Thermal magnetization of the spin-½ transverse-field Ising antiferromagnet on the quartz net at T = 8

The infinite quartz net has sites A, B and C in each cell (x,y,z). The bonds are A–B, A–B(−1,0,0), A–C(−1,0,−1), A–C(0,−1,−1), B–C, B–C(0,−1,0) and their translates, where a bare letter means cell 0. Each site has Pauli matrices X, Y, Z, and H is the sum of XᵢXⱼ over bonds and −2 Zᵢ over sites. Bound ⟨Z₁⟩, where spin 1 is on A, in any equilibrium state at temperature T = 8 that has all of H's symmetries.

Bounds are rounded outwards (lower ones down, upper ones up), unless marked "about". Gaps come from the printed numbers.

In equilibrium no local operator a can lower the free energy, which gives the energy–entropy balance ⟨a†[H,a]⟩/T ≥ ⟨a†a⟩ ln(⟨a†a⟩/⟨aa†⟩). The right side is convex, and so at least its tangent (1 + t)⟨a†a⟩ − c⟨aa†⟩ whenever c ≥ eᵗ.

Number the nearby sites 2 = B, 3 = B(−1,0,0), 4 = C(−1,0,−1), 5 = C(0,−1,−1), 6 = A(1,0,0), 7 = C, 8 = C(0,−1,0). Then [H, X₁] = −4iY₁ and [H, Z₁] = −2iY₁X₂ − 2iY₁X₃ − 2iY₁X₄ − 2iY₁X₅, and so on. Symmetry, with complex conjugation, reduces the averages needed below to m₁ = ⟨Z₁⟩, m₂ = ⟨X₁X₂⟩, m₃ = ⟨Y₁Y₂⟩, m₄ = ⟨Z₁Z₂⟩, m₅ = ⟨X₂X₃⟩, m₆ = ⟨X₂X₄⟩, m₇ = ⟨X₂X₅⟩, m₈ = ⟨Z₁X₂X₃⟩, m₉ = ⟨Z₁X₂X₄⟩ and m₁₀ = ⟨Z₁X₂X₅⟩. Each inequality is scaled to whole numbers.

For a lower bound:
a = X₁X₂ + Y₁Y₂ − Z₁Z₂ has ⟨a†a⟩ = 3 + 2m₂ + 2m₃ − 2m₄, ⟨aa†⟩ = 3 + 2m₂ + 2m₃ − 2m₄ and ⟨a†[H,a]⟩ = −24m₂ − 8m₅ − 8m₆ − 8m₇, and with t = 0, c = 1 gives −3m₂ − m₅ − m₆ − m₇ ≥ 0.
a = X₂ + iY₂ − X₁Z₂ has ⟨a†a⟩ = 3 − 2m₁ − 2m₂, ⟨aa†⟩ = 3 + 2m₁ + 2m₂ and ⟨a†[H,a]⟩ = −4 + 10m₁ − 12m₂ + 4m₃ + 4m₅ + 4m₆ + 4m₇ − 2m₈ − 2m₉ − 2m₁₀, and with t = 1/8, c = 17/15 gives −57 + 692m₁ + 362m₂ + 60m₃ + 60m₅ + 60m₆ + 60m₇ − 30m₈ − 30m₉ − 30m₁₀ ≥ 0.
a = X₂ + iY₂ has ⟨a†a⟩ = 2 − 2m₁, ⟨aa†⟩ = 2 + 2m₁ and ⟨a†[H,a]⟩ = −8 + 8m₁ − 8m₂, and with t = −1/4, c = 11/14 gives −13 + 57m₁ − 14m₂ ≥ 0.
Stationarity, ⟨[H, X₁Y₂]⟩ = 0, gives m₁ + 2m₂ − 2m₃ + m₈ + m₉ + m₁₀ = 0.
Added with weights 58, 1, 17, 29, these make −278 + 1690m₁ + 8m₂ + 2m₃ + 2m₅ + 2m₆ + 2m₇ − m₈ − m₉ − m₁₀ ≥ 0. As no m exceeds 1 in size, m₁ ≥ 259/1690, about 0.153.

For an upper bound:
a = X₁X₂ + Y₁Y₂ − Z₁Z₂ has ⟨a†a⟩ = 3 + 2m₂ + 2m₃ − 2m₄, ⟨aa†⟩ = 3 + 2m₂ + 2m₃ − 2m₄ and ⟨a†[H,a]⟩ = −24m₂ − 8m₅ − 8m₆ − 8m₇, and with t = 0, c = 1 gives −3m₂ − m₅ − m₆ − m₇ ≥ 0.
a = X₂ − iY₂ has ⟨a†a⟩ = 2 + 2m₁, ⟨aa†⟩ = 2 − 2m₁ and ⟨a†[H,a]⟩ = 8 + 8m₁ − 8m₂, and with t = 1/2, c = 5/3 gives 4 − 16m₁ − 3m₂ ≥ 0.
a = X₂ − iY₂ + X₁Z₂ has ⟨a†a⟩ = 3 + 2m₁ − 2m₂, ⟨aa†⟩ = 3 − 2m₁ + 2m₂ and ⟨a†[H,a]⟩ = 12 + 14m₁ − 20m₂ − 4m₃ + 4m₅ + 4m₆ + 4m₇ + 2m₈ + 2m₉ + 2m₁₀, and with t = 1, c = 11/4 gives 15 − 31m₁ + 28m₂ − 2m₃ + 2m₅ + 2m₆ + 2m₇ + m₈ + m₉ + m₁₀ ≥ 0.
Stationarity, ⟨[H, X₁Y₂]⟩ = 0, gives −m₁ − 2m₂ + 2m₃ − m₈ − m₉ − m₁₀ = 0.
Added with weights 2, 7, 1, 1, these make 43 − 144m₁ − m₂ ≥ 0. As no m exceeds 1 in size, m₁ ≤ 11/36, about 0.306.

Imposing this for every a on k connected sites, at 12 equally spaced t up to ±0.6875, with stationarity and positive density matrices on k + 1 sites, is a semidefinite program. Gaps are relative to the last interval's midpoint, 0.238.
k | shapes of k sites | unknown averages | m₁ ≥ | m₁ ≤ | gap | time
1 | 1 | 4 | 0.126 | 0.361 | 99% | 0.1 s
2 | 1 | 28 | 0.202 | 0.267 | 27% | 0.2 s
3 | 3 | 245 | 0.213 | 0.262 | 21% | 5 s

At k = 3, the range is [−0.956, 0.956] without the balance inequalities, [0.213, 0.507] with only the negative t, [0.176, 0.262] with only the positive t, and [0.211, 0.263] with four t up to ±0.5625. Leaving out stationarity gives [0.208, 0.265]. At other temperatures, with the t spaced to suit, it is [0.060, 0.064] at T = 32, [0.117, 0.130] at T = 16, [0.331, 0.497] at T = 4 and [0.426, 0.771] at T = 2.